BC₂¹⁵⁺ as an unsymmetric line: a lower bound from the local energy of a Jastrow function, built term by term from a shortlist

Two electrons move around these fixed nuclei, with positions (x, y, z) in bohr:
  1: charge 5 at (0, 0, 0.05)
  2: charge 6 at (0, 0, 0.37)
  3: charge 6 at (0, 0, −0.398)
E is the ground-state energy. In atomic units, without the constant repulsion between the nuclei, H = −∇²/2 + V, where ∇ acts on the coordinates of both electrons, u is the distance between them, and V is 1/u plus the sum over electrons and nuclei of −(charge)/(distance). Write Δ for ∇².
A variational calculation with many Gaussians gives −88.642, a little above E (computed). The task is to prove a lower bound without a basis set.

Terms that are alike share a coefficient, and are written as sums:
  Σ is over all the nuclei
  Σ_A is over nucleus 1
  Σ_B is over nucleus 2
  Σ_C is over nucleus 3
  Σ_K is over the pair (1, 2), 0.32 apart
  Σ_L is over the pair (1, 3), 0.45 apart
  Σ_T is over the triple (1, 2, 3)
Inside a sum, a, b and d are an electron's distances from the first, second and third nucleus. So |∇a| = 1 and Δa = 2/a, and c = ∇a·∇b is the cosine of the angle between the directions to the two nuclei. Also r² = x² + y² + z². A term for one electron stands for its sum over both.
Terms for both electrons depend on u and, inside a sum, on the electrons' distances a₁ and a₂ from the nucleus, on Hylleraas's coordinates s = a₁ + a₂ and t = a₁ − a₂, and on the scalar product h of their positions measured from it. In those terms p = a₁a₂, and c is instead h/p, the cosine of the angle between the electrons. Then
  |∇s|² = 2, |∇t|² = 2, |∇u|² = 2, |∇h|² = (s² + t²)/2, ∇s·∇t = 0, ∇s·∇u = s(1 − c)/u, ∇s·∇h = sc, ∇t·∇u = t(1 + c)/u, ∇t·∇h = −tc, ∇u·∇h = −u, Δs = 2s/p, Δt = −2t/p, Δu = 4/u, Δh = 0.

The local energy of φ = exp(−S) is
  W = Hφ/φ = V + ΔS/2 − |∇S|²/2.
For any state ψ, integration by parts gives ⟨ψ|H − W|ψ⟩ = ∫|∇ψ − ψ∇φ/φ|²/2 ≥ 0, so E ≥ inf W (Barta's inequality). Here S must be finite inside the region. It may have cusps, but no kink across a surface, which would add a delta function to W. W is concave in the coefficients of S, so optimizing them is a convex problem with one constraint for each configuration, and only a few constraints are active. Adding a multiple of f to S changes W at the rate Δf/2 − ∇S·∇f. It can raise the best bound by at most its coefficient times the sum of these rates, weighted by the active constraints' Lagrange multipliers. Limits are for ε → 0⁺. Where W diverges, the constraint is that its leading coefficient is not negative, and the rates are those of that coefficient. The rates use the printed coefficients. Multipliers and optimized values are only computed. The multipliers add up to 1, apart from those where W diverges, and negligible ones are left out. “Proved” means that W ≥ the bound was verified for all configurations by interval arithmetic on boxes, with 1/r as a coordinate far away, and with each pole bounded through its coefficient. In six dimensions that is costly, so only the last S is proved. To keep it affordable, the optimization holds the coefficient of each pole at a nucleus above 0.072, and that of 1/u above 0.15. The proved bound is rounded down, and the gaps and the final percentage come from the printed energies.

Start with S = α Σ_A(a) + β Σ_B(a) + γ Σ_C(a), a product of orbitals on all the nuclei. W's poles at the nuclei must not be negative, so α ≥ 5, β ≥ 6 and γ ≥ 6. But far away all the ∇a are parallel, so |∇S|² tends to at least 578, and the best bound is only −289. S needs each cusp only near its own nucleus.

The first new term comes from a scan of logarithms and reciprocals of sums over the nuclei, with constants sized from the charges and the variational calculation. Every candidate in turn is added, with all the coefficients roughly optimized, and one is picked by how much of the gap to the computed E it closes, with a penalty for its length. The other candidates shown are sampled afterwards, favouring those that gain, but leaving out any that beat it or nearly tie.

Round 1. About 170 candidates are tried for a term δf, including these:
  f = ln(Σ(exp(−5a))), for which, with m for the sum, ∇m = Σ((−5 exp(−5a))∇a), Δm = Σ((25 − 10/a) exp(−5a)) and Δf = Δm/m − |∇m|²/m².
  f = ln(Σ_A(exp(−12a)) + Σ_B(exp(−12a)) + 0.7 Σ_C(exp(−12a))).
  f = ln(1.5 Σ_A(exp(−12a)) + Σ_B(exp(−12a)) + Σ_C(exp(−12a))).
  f = ln(1.5 Σ_A(exp(−8a)) + Σ_B(exp(−8a)) + Σ_C(exp(−8a))).
With all the coefficients optimized again:
  f | best δ | bound
  ln(Σ(exp(−5a))) | −1.3 | −92.2
  ln(Σ_A(exp(−12a)) + Σ_B(exp(−12a)) + 0.7 Σ_C(exp(−12a))) | −0.36 | −106.8
  ln(1.5 Σ_A(exp(−12a)) + Σ_B(exp(−12a)) + Σ_C(exp(−12a))) | −0.37 | −106.7
  ln(1.5 Σ_A(exp(−8a)) + Σ_B(exp(−8a)) + Σ_C(exp(−8a))) | −0.66 | −97.5
Keep ln(Σ(exp(−5a))), so that S = α Σ_A(a) + β Σ_B(a) + γ Σ_C(a) + δ ln(Σ(exp(−5a))).
Refined further, the optimum has δ ≈ −1.25, γ ≈ 0.575, β ≈ 1.08 and α ≈ 0.301, and before rounding gives inf W ≈ −92.3 (computed), which leaves a gap of 3.7 to the computed E.
At the optimum, the active constraints are:
  (1) electron 1 at (0.147, 0, 0.031), 0.15 from nucleus 1; electron 2 at (−0.178, 0, 0.204), 0.24 from nuclei 1 and 2; u ≈ 0.37: multiplier 0.68
  (2) electron 1 at (−0.011, 0.001, 0.463), 0.094 from nucleus 2; electron 2 at (0.084, 0, 0), 0.098 from nucleus 1; u ≈ 0.47: multiplier 0.32

Later terms often gain nothing until others are there, so a larger search, which is not shown, first makes a shortlist. From about 310 simple terms, sized in the same way, it adds many to S, picking each to reduce the mean square of W's shortfall below a goal near the computed E. It then drops the least useful of them until 10 are left, and repeats the adding and dropping twice more.
The later rounds go back to the S of round 1, and only decide in what order to add these terms, and when to stop. Each optimizes roughly with every unused one, then fully with the three that look best, and keeps the best of those. Their pairs are tried too, and the best pair is kept instead if it does clearly better and none of the three gains much alone. Only then are the pairs shown, without near-ties. A few other terms are drawn at random for comparison. They are never kept, and are left out if they nearly tie with the best of the three, or beat it.

Round 2. The shortlist has 10 candidates for a term ηf, and these look best:
  f = Σ_T(1/(a + b + d)).
  f = ln(0.3 + u), Δf = 4/(u(0.3 + u)) − 2/(0.3 + u)².
  f = ln(Σ_A(exp(−8a)) + Σ_B(exp(−8a)) + 5 Σ_C(exp(−8a))).
Others, for comparison:
  f = ln(Σ_A(exp(−6a)) + 30 Σ_B(exp(−6a)) + Σ_C(exp(−6a))).
  f = Σ_A(u²/(0.2 + s)²), Δf = Σ_A(12/(0.2 + s)² − 8s(1 − c)/(0.2 + s)³ − 4su²/(p(0.2 + s)³) + 12u²/(0.2 + s)⁴).
With all the coefficients optimized again:
  f | rates at (1), (2) | weighted sum | best η | bound
  Σ_T(1/(a + b + d)) | 4.7, 1.9 | 3.8 | 0.17 | −91.8
  ln(0.3 + u) | −10, −12 | −11 | −0.091 | −91.5
  ln(Σ_A(exp(−8a)) + Σ_B(exp(−8a)) + 5 Σ_C(exp(−8a))) | 23, −29 | 6.4 | 0.14 | −91.7
  ln(Σ_A(exp(−6a)) + 30 Σ_B(exp(−6a)) + Σ_C(exp(−6a))) | 6.2, −10 | 1.0 | no gain (meaning under about 1% of what is left to gain)
  Σ_A(u²/(0.2 + s)²) | −14, −13 | −14 | −0.051 | −91.8
Keep ln(0.3 + u), so that S = α Σ_A(a) + β Σ_B(a) + γ Σ_C(a) + δ ln(Σ(exp(−5a))) + η ln(0.3 + u).
Refined further, the optimum has η ≈ −0.0941, δ ≈ −1.25, γ ≈ 0.593, β ≈ 1.12 and α ≈ 0.352, and before rounding gives inf W ≈ −91.48 (computed), which leaves a gap of 2.8.
At the optimum, the active constraints are:
  (1) electron 1 at (0.12, 0, 0.01), 0.13 from nucleus 1; electron 2 at (0.16, 0, 0.3), 0.17 from nucleus 2; u ≈ 0.29: multiplier 0.7
  (2) electron 1 at (0.03, 0, 0.47), 0.10 from nucleus 2; electron 2 at (0.13, 0, 0.03), 0.13 from nucleus 1; u ≈ 0.45: multiplier 0.3

Round 3. The shortlist has nine candidates for a term ζf, and these look best:
  f = Σ_T(1/(a + b + d)).
  f = Σ_B(ln(0.1 + a²)), Δf = Σ_B(6/(0.1 + a²) − 4a²/(0.1 + a²)²).
  f = ln(Σ_A(exp(−8a)) + Σ_B(exp(−8a)) + 5 Σ_C(exp(−8a))).
Others, for comparison:
  f = ln(Σ_A(exp(−8a)) + Σ_B(exp(−8a)) + 0.2 Σ_C(exp(−8a))).
  f = Σ_A(t²/(0.3 + u)), Δf = Σ_A(4/(0.3 + u) − 4t²/(p(0.3 + u)) − 4t²(2 + c)/(u(0.3 + u)²) + 4t²/(0.3 + u)³).
  f = Σ_A(u²/(0.3 + s)³), Δf = Σ_A(12/(0.3 + s)³ − 12s(1 − c)/(0.3 + s)⁴ − 6su²/(p(0.3 + s)⁴) + 24u²/(0.3 + s)⁵).
With all the coefficients optimized again:
  f | rates at (1), (2) | weighted sum | best ζ | bound
  Σ_T(1/(a + b + d)) | 2.0, 8.7 | 4.0 | 0.15 | −91.03
  Σ_B(ln(0.1 + a²)) | 1.6, 7.4 | 3.3 | 0.068 | −91.28
  ln(Σ_A(exp(−8a)) + Σ_B(exp(−8a)) + 5 Σ_C(exp(−8a))) | 11, −5.1 | 6.2 | 0.12 | −91.14
  ln(Σ_A(exp(−8a)) + Σ_B(exp(−8a)) + 0.2 Σ_C(exp(−8a))) | −1.2, −14 | −5.0 | −0.031 | −91.34
  Σ_A(t²/(0.3 + u)) | 1.10, −2.48 | 0.026 | no gain
  Σ_A(u²/(0.3 + s)³) | 8.3, −1.7 | 5.3 | 0.026 | −91.35
Keep Σ_T(1/(a + b + d)), so that S = α Σ_A(a) + β Σ_B(a) + γ Σ_C(a) + δ ln(Σ(exp(−5a))) + η ln(0.3 + u) + ζ Σ_T(1/(a + b + d)).
Refined further, the optimum has ζ ≈ 0.148, η ≈ −0.126, δ ≈ −1.28, γ ≈ 0.621, β ≈ 1.06 and α ≈ 0.569, and before rounding gives inf W ≈ −91.03 (computed), which leaves a gap of 2.4.
At the optimum, the active constraints are:
  (1) electron 1 at (0.137, 0, −0.006), 0.15 from nucleus 1; electron 2 at (0.104, 0, 0.248), 0.16 from nucleus 2; u ≈ 0.26: multiplier 0.46
  (2) electron 1 at (0.01, 0, −0.55), 0.15 from nucleus 3; electron 2 at (0.09, 0, 0.2), 0.17 from nucleus 1; u ≈ 0.75: multiplier 0.36
  (3) electron 1 at (0.11, 0, 0.12), 0.13 from nucleus 1; electron 2 at (0.05, 0, 0.5), 0.14 from nucleus 2; u ≈ 0.38: multiplier 0.18

Round 4. The shortlist has eight candidates for a term κf, and these look best:
  f = ln(30 Σ_A(exp(−8a)) + Σ_B(exp(−8a)) + Σ_C(exp(−8a))).
  f = ln(Σ_A(exp(−8a)) + Σ_B(exp(−8a)) + 5 Σ_C(exp(−8a))).
  f = Σ(t²/(0.3 + u)), Δf = Σ(4/(0.3 + u) − 4t²/(p(0.3 + u)) − 4t²(2 + c)/(u(0.3 + u)²) + 4t²/(0.3 + u)³).
Others, for comparison:
  f = ln(Σ_A(exp(−8a)) + Σ_B(exp(−8a)) + 1.5 Σ_C(exp(−8a))).
  f = ln(0.1 Σ_A(exp(−6a)) + Σ_B(exp(−6a)) + Σ_C(exp(−6a))).
  f = Σ_A(u²/(0.2 + s)²).
With all the coefficients optimized again:
  f | rates at (1), (2), (3) | weighted sum | best κ | bound
  ln(30 Σ_A(exp(−8a)) + Σ_B(exp(−8a)) + Σ_C(exp(−8a))) | −24, 7.3, 13 | −6.1 | −0.095 | −90.76
  ln(Σ_A(exp(−8a)) + Σ_B(exp(−8a)) + 5 Σ_C(exp(−8a))) | 5.6, 12, 7.0 | 8.2 | 0.083 | −90.56
  Σ(t²/(0.3 + u)) | −0.63, −11, −7.8 | −5.7 | −0.048 | −90.82
  ln(Σ_A(exp(−8a)) + Σ_B(exp(−8a)) + 1.5 Σ_C(exp(−8a))) | −0.21, 11, 3.6 | 4.5 | 0.068 | −90.86
  ln(0.1 Σ_A(exp(−6a)) + Σ_B(exp(−6a)) + Σ_C(exp(−6a))) | −3.0, −2.0, 5.4 | −1.1 | no gain
  Σ_A(u²/(0.2 + s)²) | 9.3, −6.5, 3.0 | 2.5 | 0.028 | −90.98
Keep ln(Σ_A(exp(−8a)) + Σ_B(exp(−8a)) + 5 Σ_C(exp(−8a))), so that S = α Σ_A(a) + β Σ_B(a) + γ Σ_C(a) + δ ln(Σ(exp(−5a))) + η ln(0.3 + u) + ζ Σ_T(1/(a + b + d)) + κ ln(Σ_A(exp(−8a)) + Σ_B(exp(−8a)) + 5 Σ_C(exp(−8a))).
Refined further, the optimum has κ ≈ 0.0817, ζ ≈ 0.177, η ≈ −0.128, δ ≈ −1.43, γ ≈ 0.568, β ≈ 1.04 and α ≈ 0.536, and before rounding gives inf W ≈ −90.56 (computed), which leaves a gap of 1.9.
At the optimum, the active constraints are:
  (1) electron 1 at (0.111, 0, 0.085), 0.12 from nucleus 1; electron 2 at (0.163, 0, 0.402), 0.17 from nucleus 2; u ≈ 0.32: multiplier 0.501
  (2) electron 1 at (0.002, 0, 0.504), 0.13 from nucleus 2; electron 2 at (0.001, 0, −0.116), 0.17 from nucleus 1; u ≈ 0.62: multiplier 0.26
  (3) electron 1 at (0.09, 0, 0.26), 0.14 from nucleus 2; electron 2 at (0.06, 0, −0.12), 0.18 from nucleus 1; u ≈ 0.38: multiplier 0.2
  (4) electron 1 at (0.11, 0, 0.09), 0.12 from nucleus 1; electron 2 at (0.12, 0, 0.47), 0.16 from nucleus 2; u ≈ 0.38: multiplier 0.03
  (5) electron 1 at (0, 0, −0.04), 0.090 from nucleus 1; electron 2 at (0, 0, −0.56), 0.16 from nucleus 3; u ≈ 0.52: multiplier 0.009
  (6) electron 1 at (0.07, 0, 0.02), 0.076 from nucleus 1; electron 2 at (0.07, −0.3ε, 0.02 − ε), 0.076 from nucleus 1; u → 0: εW → 6.39η + 0.958 (to three digits), multiplier 0.24

Round 5. The shortlist has seven candidates for a term νf, and these look best:
  f = ln(Σ_A(exp(−8a)) + 0.1 Σ_B(exp(−8a)) + Σ_C(exp(−8a))).
  f = Σ(t²/(0.3 + u)).
  f = Σ_B(ln(0.1 + a²)).
Others, for comparison:
  f = Σ_L(1/(0.01 + ab)), Δf = Σ_L(−2a/(b(0.01 + ab)²) − 2b/(a(0.01 + ab)²) − 2c/(0.01 + ab)² + 2a²/(0.01 + ab)³ + 2b²/(0.01 + ab)³ + 4abc/(0.01 + ab)³).
  f = Σ_A(h²/(0.3 + s)⁴), Δf = Σ_A((s² + t²)/(0.3 + s)⁴ − 8h²s/(p(0.3 + s)⁵) − 16hsc/(0.3 + s)⁵ + 40h²/(0.3 + s)⁶).
  f = z²/(0.03 + r²)², Δf = 2/(0.03 + r²)² − 28z²/(0.03 + r²)³ + 24r²z²/(0.03 + r²)⁴.
With all the coefficients optimized again:
  f | rates at (1), (2), (3), (4), (5), (6) | weighted sum | best ν | bound
  ln(Σ_A(exp(−8a)) + 0.1 Σ_B(exp(−8a)) + Σ_C(exp(−8a))) | 2.9, 21, −14, 5.2, −18, 0 | 4.1 | 0.019 | −90.51
  Σ(t²/(0.3 + u)) | −4.7, −14, −7.4, −7.7, −14, 0 | −7.8 | −0.071 | −90.27
  Σ_B(ln(0.1 + a²)) | 6.4, −1.2, 10, 6.6, −25, 0 | 4.9 | 0.032 | −90.44
  Σ_L(1/(0.01 + ab)) | 610, −130, −44, 590, 520, 0 | 290 | no gain
  Σ_A(h²/(0.3 + s)⁴) | −0.045, −0.55, −0.065, 0.095, −0.29, 0 | −0.18 | no gain
  z²/(0.03 + r²)² | 53, −1300, −1000, 6.4, −11, 0 | −510 | −0.00031 | −90.50
Keep Σ(t²/(0.3 + u)), so that S = α Σ_A(a) + β Σ_B(a) + γ Σ_C(a) + δ ln(Σ(exp(−5a))) + η ln(0.3 + u) + ζ Σ_T(1/(a + b + d)) + κ ln(Σ_A(exp(−8a)) + Σ_B(exp(−8a)) + 5 Σ_C(exp(−8a))) + ν Σ(t²/(0.3 + u)).
Refined further, the optimum has ν ≈ −0.0711, κ ≈ 0.109, ζ ≈ 0.197, η ≈ −0.097, δ ≈ −1.49, γ ≈ 0.595, β ≈ 1.02 and α ≈ 0.478, and before rounding gives inf W ≈ −90.27 (computed), which leaves a gap of 1.6.
At the optimum, the active constraints are:
  (1) electron 1 at (0.071, 0.084, 0.085), 0.12 from nucleus 1; electron 2 at (0.129, 0, 0.324), 0.14 from nucleus 2; u ≈ 0.26: multiplier 0.46
  (2) electron 1 at (0.13, 0, 0.27), 0.16 from nucleus 2; electron 2 at (−0.02, 0, −0.14), 0.19 from nucleus 1; u ≈ 0.44: multiplier 0.27
  (3) electron 1 at (0, 0, 0.52), 0.15 from nucleus 2; electron 2 at (0, 0, −0.59), 0.19 from nucleus 3; u ≈ 1.1: multiplier 0.22
  (4) electron 1 at (0.13, 0, 0.15), 0.16 from nucleus 1; electron 2 at (−0.05, 0, −0.14), 0.20 from nucleus 1; u ≈ 0.34: multiplier 0.05

Round 6. The shortlist has six candidates for a term τf, and those that look best include these:
  f = Σ_B(ln(0.1 + a²)).
  f = Σ(t²/(1 + s)²), Δf = Σ(4/(1 + s)² − 4t²/(p(1 + s)²) − 4st²/(p(1 + s)³) + 12t²/(1 + s)⁴).
Others, for comparison:
  f = 1/(0.1 + r²), Δf = 8r²/(0.1 + r²)³ − 6/(0.1 + r²)².
  f = ln(Σ_A(exp(−8a)) + Σ_B(exp(−8a)) + 0.5 Σ_C(exp(−8a))).
One more from the shortlist is left out, because its weighted sum of rates is unreliable.
With all the coefficients optimized again:
  f | rates at (1), (2), (3), (4) | weighted sum | best τ | bound
  Σ_B(ln(0.1 + a²)) | 15, 6.1, −14, 2.6 | 5.6 | 0.038 | −90.12
  Σ(t²/(1 + s)²) | 1.5, −0.18, 0.82, 0.76 | 0.86 | 0.42 | −89.99
  1/(0.1 + r²) | −54, −99, 110, −120 | −33 | −0.0029 | −90.19
  ln(Σ_A(exp(−8a)) + Σ_B(exp(−8a)) + 0.5 Σ_C(exp(−8a))) | −17, −1.4, 44, −0.89 | 1.4 | no gain
Keep Σ(t²/(1 + s)²), so that S = α Σ_A(a) + β Σ_B(a) + γ Σ_C(a) + δ ln(Σ(exp(−5a))) + η ln(0.3 + u) + ζ Σ_T(1/(a + b + d)) + κ ln(Σ_A(exp(−8a)) + Σ_B(exp(−8a)) + 5 Σ_C(exp(−8a))) + ν Σ(t²/(0.3 + u)) + τ Σ(t²/(1 + s)²).
Refined further, the optimum has τ ≈ 0.416, ν ≈ −0.14, κ ≈ 0.102, ζ ≈ 0.191, η ≈ −0.123, δ ≈ −1.49, γ ≈ 0.584, β ≈ 1 and α ≈ 0.459, and before rounding gives inf W ≈ −89.99 (computed), which leaves a gap of 1.3.
At the optimum, the active constraints are:
  (1) electron 1 at (0.12, 0, 0.09), 0.13 from nucleus 1; electron 2 at (0.09, 0.06, 0.28), 0.14 from nucleus 2; u ≈ 0.20: multiplier 0.35
  (2) electron 1 at (0.16, 0, 0.32), 0.17 from nucleus 2; electron 2 at (−0.05, 0, −0.14), 0.20 from nucleus 1; u ≈ 0.51: multiplier 0.33
  (3) electron 1 at (0, 0, 0.48), 0.11 from nucleus 2; electron 2 at (0, 0, −0.58), 0.18 from nucleus 3; u ≈ 1.1: multiplier 0.18
  (4) electron 1 at (−0.1, 0, 0.16), 0.15 from nucleus 1; electron 2 at (0.32, 0, −0.09), 0.35 from nucleus 1; u ≈ 0.49: multiplier 0.13
  (5) electron 1 at (0, 0, 0.62), 0.25 from nucleus 2; electron 2 at (0, 0, −1/ε), far away: multiplier 0.01
  (6) electron 1 at (ε, 0, 0.05), on nucleus 1; electron 2 at (0.99, 0, −0.13), 1.0 from nuclei 1 and 3; u ≈ 1.0: εW → α − 3.82δ − 1.7ζ − 6.58κ − 1.54ν − 0.751τ − 5 (to three digits), multiplier 0.62

Round 7. The shortlist has five candidates for a term ξf, and these look best:
  f = Σ_K(a/(a + b)), Δf = Σ_K(2/(a(a + b)) − 2(2 + c)/(a + b)² − 2a/(b(a + b)²) + 4a(1 + c)/(a + b)³).
  f = Σ_B(ln(0.1 + a²)).
  f = ln(30 Σ_A(exp(−8a)) + Σ_B(exp(−8a)) + Σ_C(exp(−8a))).
Others, for comparison:
  f = Σ_A(ln(0.03 + a²)), Δf = Σ_A(6/(0.03 + a²) − 4a²/(0.03 + a²)²).
  f = Σ_C(ln(0.5 + a)), Δf = Σ_C(2/(a(0.5 + a)) − 1/(0.5 + a)²).
  f = Σ(u²/(1 + s + u)²), Δf = Σ(12/(1 + s + u)² − 8s(1 − c)/(1 + s + u)³ − 24u/(1 + s + u)³ − 4su²/(p(1 + s + u)³) + 12su(1 − c)/(1 + s + u)⁴ + 24u²/(1 + s + u)⁴).
  f = Σ_B(t²/(0.2 + s)²), Δf = Σ_B(4/(0.2 + s)² − 4t²/(p(0.2 + s)²) − 4st²/(p(0.2 + s)³) + 12t²/(0.2 + s)⁴).
With all the coefficients optimized again:
  f | rates at (1), (2), (3), (4), (5), (6) | weighted sum | best ξ | bound
  Σ_K(a/(a + b)) | −0.76, 1.1, −0.27, −0.14, 3.1, 3.1 | 2.0 | 0.029 | −89.96
  Σ_B(ln(0.1 + a²)) | 17, 1.5, −6.1, 1.4, −16, 0 | 5.4 | 0.034 | −89.88
  ln(30 Σ_A(exp(−8a)) + Σ_B(exp(−8a)) + Σ_C(exp(−8a))) | −32, −3.8, 69, 2.8, 120, −8.0 | −3.4 | −0.031 | −89.96
  Σ_A(ln(0.03 + a²)) | 29, 1.1, −49, 2.3, −28, 0 | 1.7 | no gain
  Σ_C(ln(0.5 + a)) | 0.432, 5.97, −10.7, −1.86, −6.00, 0 | −0.11 | no gain
  Σ(u²/(1 + s + u)²) | 4.0, −1.5, −4.4, −2.7, 0, −0.074 | −0.28 | no gain
  Σ_B(t²/(0.2 + s)²) | 3.5, 2.9, −1.1, −1.5, 0, 0 | 1.8 | 0.030 | −89.96
Some pairs, as ξf + θg:
  f | g | best ξ, θ | bound
  Σ_B(ln(0.1 + a²)) | Σ_K(a/(a + b)) | 0.050, −0.026 | −89.86
  Σ_B(ln(0.1 + a²)) | ln(30 Σ_A(exp(−8a)) + Σ_B(exp(−8a)) + Σ_C(exp(−8a))) | 0.033, −0.032 | −89.83
  ln(30 Σ_A(exp(−8a)) + Σ_B(exp(−8a)) + Σ_C(exp(−8a))) | Σ_K(a/(a + b)) | −0.029, 0.040 | −89.92
Keep Σ_B(ln(0.1 + a²)) and ln(30 Σ_A(exp(−8a)) + Σ_B(exp(−8a)) + Σ_C(exp(−8a))), so that S = α Σ_A(a) + β Σ_B(a) + γ Σ_C(a) + δ ln(Σ(exp(−5a))) + η ln(0.3 + u) + ζ Σ_T(1/(a + b + d)) + κ ln(Σ_A(exp(−8a)) + Σ_B(exp(−8a)) + 5 Σ_C(exp(−8a))) + ν Σ(t²/(0.3 + u)) + τ Σ(t²/(1 + s)²) + ξ Σ_B(ln(0.1 + a²)) + θ ln(30 Σ_A(exp(−8a)) + Σ_B(exp(−8a)) + Σ_C(exp(−8a))).
Refined further, the optimum has θ ≈ −0.0322, ξ ≈ 0.0329, τ ≈ 0.313, ν ≈ −0.136, κ ≈ 0.0899, ζ ≈ 0.194, η ≈ −0.12, δ ≈ −1.43, γ ≈ 0.613, β ≈ 1.01 and α ≈ 0.307, and before rounding gives inf W ≈ −89.83 (computed), which leaves a gap of 1.2.
At the optimum, the active constraints with the largest multipliers, apart from those where W diverges, are:
  (1) electron 1 at (0.03, 0.19, 0.36), 0.19 from nucleus 2; electron 2 at (0.27, 0, −0.06), 0.29 from nucleus 1; u ≈ 0.52: multiplier 0.342
  (2) electron 1 at (0.05, 0, 0.29), 0.094 from nucleus 2; electron 2 at (0.11, 0, 0.09), 0.12 from nucleus 1; u ≈ 0.21: multiplier 0.25
  (3) electron 1 at (−0.19, 0, 0.35), 0.19 from nucleus 2; electron 2 at (0.11, 0, −0.11), 0.19 from nucleus 1; u ≈ 0.55: multiplier 0.16
  (4) electron 1 at (0.14, 0, 0.05), 0.14 from nucleus 1; electron 2 at (−0.22, 0, 0.37), 0.22 from nucleus 2; u ≈ 0.48: multiplier 0.11

Round 8. The shortlist has three candidates for a term ωf:
  f = Σ_K(1/(0.01 + ab)), Δf = Σ_K(−2a/(b(0.01 + ab)²) − 2b/(a(0.01 + ab)²) − 2c/(0.01 + ab)² + 2a²/(0.01 + ab)³ + 2b²/(0.01 + ab)³ + 4abc/(0.01 + ab)³).
  f = ln(Σ_A(exp(−8a)) + 0.1 Σ_B(exp(−8a)) + Σ_C(exp(−8a))).
  f = Σ_K(a/(a + b)).
Others, for comparison:
  f = 1/(0.03 + r²), Δf = 8r²/(0.03 + r²)³ − 6/(0.03 + r²)².
  f = Σ_A(ln(0.2 + s)), Δf = Σ_A(2s/(p(0.2 + s)) − 2/(0.2 + s)²).
With all the coefficients optimized again:
  f | best ω | bound
  Σ_K(1/(0.01 + ab)) | −0.000022 | −89.77
  ln(Σ_A(exp(−8a)) + 0.1 Σ_B(exp(−8a)) + Σ_C(exp(−8a))) | 0.082 | −89.55
  Σ_K(a/(a + b)) | −0.027 | −89.81
  1/(0.03 + r²) | no gain
  Σ_A(ln(0.2 + s)) | no gain
Keep ln(Σ_A(exp(−8a)) + 0.1 Σ_B(exp(−8a)) + Σ_C(exp(−8a))), so that S = α Σ_A(a) + β Σ_B(a) + γ Σ_C(a) + δ ln(Σ(exp(−5a))) + η ln(0.3 + u) + ζ Σ_T(1/(a + b + d)) + κ ln(Σ_A(exp(−8a)) + Σ_B(exp(−8a)) + 5 Σ_C(exp(−8a))) + ν Σ(t²/(0.3 + u)) + τ Σ(t²/(1 + s)²) + ξ Σ_B(ln(0.1 + a²)) + θ ln(30 Σ_A(exp(−8a)) + Σ_B(exp(−8a)) + Σ_C(exp(−8a))) + ω ln(Σ_A(exp(−8a)) + 0.1 Σ_B(exp(−8a)) + Σ_C(exp(−8a))).
Refined further, the optimum has ω ≈ 0.0819, θ ≈ −0.154, ξ ≈ 0.027, τ ≈ 0.367, ν ≈ −0.128, κ ≈ 0.101, ζ ≈ 0.214, η ≈ −0.128, δ ≈ −1.48, γ ≈ 0.522, β ≈ 1.01 and α ≈ −0.0834, and before rounding gives inf W ≈ −89.55 (computed), which leaves a gap of 0.91.
At the optimum, the active constraints with the largest multipliers, apart from those where W diverges, are:
  (1) electron 1 at (−0.02, 0.15, 0.09), 0.16 from nucleus 1; electron 2 at (0.33, 0, −0.06), 0.35 from nucleus 1; u ≈ 0.41: multiplier 0.35
  (2) electron 1 at (0.04, 0, 0.3), 0.081 from nucleus 2; electron 2 at (0.13, 0, 0.08), 0.13 from nucleus 1; u ≈ 0.24: multiplier 0.32
  (3) electron 1 at (−0.09, 0, −0.52), 0.15 from nucleus 3; electron 2 at (0.16, 0, 0.42), 0.17 from nucleus 2; u ≈ 0.97: multiplier 0.15
  (4) electron 1 at (0.13, 0, 0.11), 0.14 from nucleus 1; electron 2 at (−0.15, 0, −0.49), 0.18 from nucleus 3; u ≈ 0.66: multiplier 0.1

Round 9. The shortlist has two candidates for a term σf:
  f = Σ_K(1/(0.01 + ab)).
  f = Σ_K(a/(a + b)).
Others, for comparison:
  f = Σ_A(t²/(0.3 + s)³), Δf = Σ_A(4/(0.3 + s)³ − 4t²/(p(0.3 + s)³) − 6st²/(p(0.3 + s)⁴) + 24t²/(0.3 + s)⁵).
  f = Σ_B(t²/(0.2 + s + u)), Δf = Σ_B(4/(0.2 + s + u) − 4t²/(p(0.2 + s + u)) − 4t²(2 + c)/(u(0.2 + s + u)²) − 2st²/(p(0.2 + s + u)²) + 4st²(1 − c)/(u(0.2 + s + u)³) + 8t²/(0.2 + s + u)³).
  f = Σ(t²/(1 + s + u)), Δf = Σ(4/(1 + s + u) − 4t²/(p(1 + s + u)) − 4t²(2 + c)/(u(1 + s + u)²) − 2st²/(p(1 + s + u)²) + 4st²(1 − c)/(u(1 + s + u)³) + 8t²/(1 + s + u)³).
With all the coefficients optimized again:
  f | best σ | bound
  Σ_K(1/(0.01 + ab)) | −0.000012 | −89.53
  Σ_K(a/(a + b)) | −0.034 | −89.47
  Σ_A(t²/(0.3 + s)³) | 0.015 | −89.53
  Σ_B(t²/(0.2 + s + u)) | −0.045 | −89.49
  Σ(t²/(1 + s + u)) | no gain
One pair, as σf + λg:
  f | g | best σ, λ | bound
  Σ_K(a/(a + b)) | Σ_K(1/(0.01 + ab)) | −0.036, −0.000021 | −89.43
Keep Σ_K(a/(a + b)) and Σ_K(1/(0.01 + ab)), so that S = α Σ_A(a) + β Σ_B(a) + γ Σ_C(a) + δ ln(Σ(exp(−5a))) + η ln(0.3 + u) + ζ Σ_T(1/(a + b + d)) + κ ln(Σ_A(exp(−8a)) + Σ_B(exp(−8a)) + 5 Σ_C(exp(−8a))) + ν Σ(t²/(0.3 + u)) + τ Σ(t²/(1 + s)²) + ξ Σ_B(ln(0.1 + a²)) + θ ln(30 Σ_A(exp(−8a)) + Σ_B(exp(−8a)) + Σ_C(exp(−8a))) + ω ln(Σ_A(exp(−8a)) + 0.1 Σ_B(exp(−8a)) + Σ_C(exp(−8a))) + σ Σ_K(a/(a + b)) + λ Σ_K(1/(0.01 + ab)).
Refined further, the optimum has λ ≈ −0.0000208, σ ≈ −0.0349, ω ≈ 0.0772, θ ≈ −0.151, ξ ≈ 0.0498, τ ≈ 0.4, ν ≈ −0.141, κ ≈ 0.101, ζ ≈ 0.218, η ≈ −0.125, δ ≈ −1.48, γ ≈ 0.503, β ≈ 0.883 and α ≈ −0.0192, and before rounding gives inf W ≈ −89.43 (computed), which leaves a gap of 0.79.

With the coefficients rounded one at a time, optimizing the rest again, and with room left for the interval arithmetic,
  S = −0.01 Σ_A(a) + 0.89 Σ_B(a) + 0.51 Σ_C(a) − 1.48 ln(Σ(exp(−5a))) − 0.127 ln(0.3 + u) + 0.22 Σ_T(1/(a + b + d)) + 0.1 ln(Σ_A(exp(−8a)) + Σ_B(exp(−8a)) + 5 Σ_C(exp(−8a))) − 0.14 Σ(t²/(0.3 + u)) + 0.4 Σ(t²/(1 + s)²) + 0.05 Σ_B(ln(0.1 + a²)) − 0.15 ln(30 Σ_A(exp(−8a)) + Σ_B(exp(−8a)) + Σ_C(exp(−8a))) + 0.08 ln(Σ_A(exp(−8a)) + 0.1 Σ_B(exp(−8a)) + Σ_C(exp(−8a))) − 0.03 Σ_K(a/(a + b)) − 0.00002 Σ_K(1/(0.01 + ab))
is proved to give E ≥ −89.71. Less room was tried first, but a trial run of the proof failed or looked too costly. Without the electrons' repulsion the energy would be −92.11 (computed), so the bound recovers about 69% of what the repulsion adds.